The ground-state spin of Mn₉ as a fan of 7 triangles

Sites 1, 3, 4, 5, 6, 8, 9 are Mn²⁺ (s = 5/2); sites 2, 7 are Mn³⁺ (s = 2). H = Σ J Sᵢ·Sⱼ over 15 bonds (model values, cm⁻¹):
J = 10 on 1–2, 2–3, 6–7, 7–8
J = 6 on 2–9, 3–4, 4–5, 5–6, 7–9
J = 3 on 1–9, 3–9, 4–9, 5–9, 6–9, 8–9
Without diagonalizing, which total spin from 1/2 to 43/2 has the least energy E(S)? M is the total Sᶻ.

Bounds, including those in the coupled state's steps, are rounded outwards (lower ones down, upper ones up). Differences and the percentage come from the printed bounds.

Lieb–Mattis fails on the loop 1–2–9–1, with its 3 antiferromagnetic bonds. A best collinear state turns 2, 4, 6, 8 down and frustrates 1–9, 3–9, 5–9, 7–9, for an energy −485 + 2×86.25 = −312.5 and |M| = 5/2.

S(A) sums the spins on the sites A, and a ⊗ b → c gives the sizes of two spins and of their sum. In a coupled state Sᵢ acts as gᵢS(A) (projection theorem), with g = 1 at first. Joining A to B adds the energy K times the product S(A)·S(B), where K = Σ J gᵢgⱼ over the bonds between them:
  Align S(1,3) to 5: g = 1/2.
  Align S(6,8) to 5: g = 1/2.
  S(6,8) with S₇, 5 ⊗ 2 → 3: product (12 − 30 − 6)/2 = −12, K = 2×10×(1/2) = 10, energy −120; g scales by (30 − 12)/12 = 3/2 and −1/2.
  S₄ with S(6,7,8), 5/2 ⊗ 3 → 11/2: product (35.75 − 8.75 − 12)/2 = 7.5, K = 0, energy 0; g scales by (8.75 + 7.5)/35.75 = 5/11 and 6/11.
  S(4,6,7,8) with S₅, 11/2 ⊗ 5/2 → 3: product (12 − 35.75 − 8.75)/2 = −16.25, K = 6×(5/11) + 6×(9/22) = 57/11, energy −3705/44; g scales by (35.75 − 16.25)/12 = 13/8 and −5/8.
  S₂ with S(4…8), 2 ⊗ 3 → 5: product (30 − 6 − 12)/2 = 6, K = 0, energy 0; g scales by (6 + 6)/30 = 2/5 and 3/5.
  S(1,3) with S(2,4…8), 5 ⊗ 5 → 2: product (6 − 30 − 30)/2 = −27, K = 2×10×(2/5)×(1/2) + 6×(39/88)×(1/2) = 469/88, energy −12663/88; g scales by 1/2 and 1/2.
  S(1…8) with S₉, 2 ⊗ 5/2 → 1/2: product (0.75 − 6 − 8.75)/2 = −7, K = 2×3×(1/4) + 6×(1/5) + 3×(39/176) + 3×(−3/16) + 2×3×(351/1760) + 6×(−117/880) = 2817/880, energy < −22.4079.
So min E ≤ −120 − 3705/44 − 12663/88 − 22.4079 < −370.51, with S = 1/2. A matrix-product state certifies E(1/2) ≤ −384.54. Any sector with a lower bound above that is out.

Split H − 31.5M into solvable pieces, whose minima add up to a lower bound. M′ is a piece's own M:
  3.6 S₁·S₂ − 9M′ is least at 5/2 ⊗ 2 → 3/2: 3.6×(−5.5) − 9×(3/2) = −33.3; likewise S₇·S₈
  3.6 S₂·S₃ is least at 2 ⊗ 5/2 → 1/2: 3.6×(−7) = −25.2; likewise S₆·S₇
  6 S₃·S₄ − 18M′ is least at 5/2 ⊗ 5/2 → 2: 6×(−5.75) − 18×2 = −70.5; likewise S₅·S₆
  3 S₄·S₅ − 6M′ is least at 5/2 ⊗ 5/2 → 1: 3×(−7.75) − 6×1 = −29.25
  3.4 S₂·S(1,3) − 10.5M′ is least at 2 ⊗ 5 → 3: 3.4×(−12) − 10.5×3 = −72.3; likewise S₇·S(6,8)
  1.5 S(1,2,9)² − 9M′ is least at spin 2: 1.5×6 − 9×2 = −9; likewise S(7,8,9)²
  1.5 S(2,3,9)² − 3M′ is least at spin 0: 1.5×0 − 3×0 = 0; likewise S(6,7,9)²
  1.5 S(4,5,9)² − 7.5M′ is least at spin 3/2: 1.5×3.75 − 7.5×(3/2) = −5.625
Bonds in several pieces get their full J: 3.6 + 3.4 + 3 = 10 on 1–2, 2–3; 2×3 = 6 on 2–9, 4–5 (and bonds equivalent by symmetry). The pieces' fields total 10.5 + 2×9 = 28.5 on 1, 8; 10.5 + 2×9 + 3 = 31.5 on 2, 7; 18 + 10.5 + 3 = 31.5 on 3, 6; 18 + 7.5 + 6 = 31.5 on 4, 5; 2×9 + 7.5 + 2×3 = 31.5 on 9. The field missing on single spins costs at most 2×3×(5/2) = 15. Subtract the squares' s(s+1) terms, 180.375. The sum is −2×33.3 − 2×25.2 − 2×70.5 − 29.25 − 2×72.3 − 2×9 − 5.625 − 15 − 180.375 = −650.85, so at M = S, E(S) ≥ −650.85 + 31.5S. That reaches −384.54 at S ≈ 8.45, and excludes S ≥ 17/2.

A moment bound minimizes ⟨H⟩ requiring only ⟨O†O⟩ ≥ 0 for spin polynomials O of a given degree (at degree 3, scalars and vectors on connected sites), and that S² acts as S(S+1) in the moments used. Optimality adds two facts about a sector's lowest state: ⟨[H, Sᵢ·Sⱼ×Sₖ]⟩ = 0, and ⟨[O, [H, O]]⟩ ≥ 0 for O = Σ c Sᵢ·Sⱼ. Certified bounds on E(S) (costs are for S = 1/2), with a dash where one wasn't run:
S | multiplets | degree 1 (20 moments, <0.1 s) ≥ | degree 2 (366, 0.2 s) ≥ | + optimality (366, 0.5 s) ≥ | + degree 3 (2008, 11 s) ≥ | trial ≤
1/2 | 20,650 | −464.74 | −386.31 | −385.96 | −385.96 | −384.54
3/2 | 39,115 | −462.60 | −385.18 | −384.70 | −382.93 | −382.56
5/2 | 53,570 | −458.92 | −381.92 | – | – | –
7/2 | 62,840 | −453.54 | −376.65 | – | – | –
9/2 | 66,550 | −446.23 | −369.12 | – | – | –
11/2 | 65,100 | −436.74 | −358.97 | – | – | –
13/2 | 59,500 | −424.68 | −345.78 | – | – | –
15/2 | 51,121 | −408.77 | −328.46 | – | – | –
17/2 | 41,418 | −387.83 | −305.26 | – | – | –
At S = 1/2 the degree 3 minimization didn't converge, so the previous column's bound is repeated.
The spins not listed are already excluded.

Degree 1 removes none; degree 2 removes S = 5/2 to 15/2; optimality removes none; degree 3 removes S = 3/2. E(1/2) is enclosed to 1.42 cm⁻¹ (0.37% of 384.54). So the ground state has S = 1/2, and not the collinear 5/2. The lowest level of another spin lies between −382.93 + 384.54 = 1.61 and −382.56 + 385.96 = 3.4 cm⁻¹ higher.

Uncertified, symmetrized ⟨Sᵢ·Sⱼ⟩ at S = 1/2 in the last relaxation (trial state in brackets), for one bond of each symmetry class: −5.68 (−5.67) on 1–2, −2.55 (−2.63) on 1–9, −5.65 (−5.66) on 2–3, −0.43 (−0.38) on 2–9, −7.05 (−7.03) on 3–4, −0.97 (−1.02) on 3–9, −6.88 (−6.89) on 4–5, −0.96 (−0.96) on 4–9.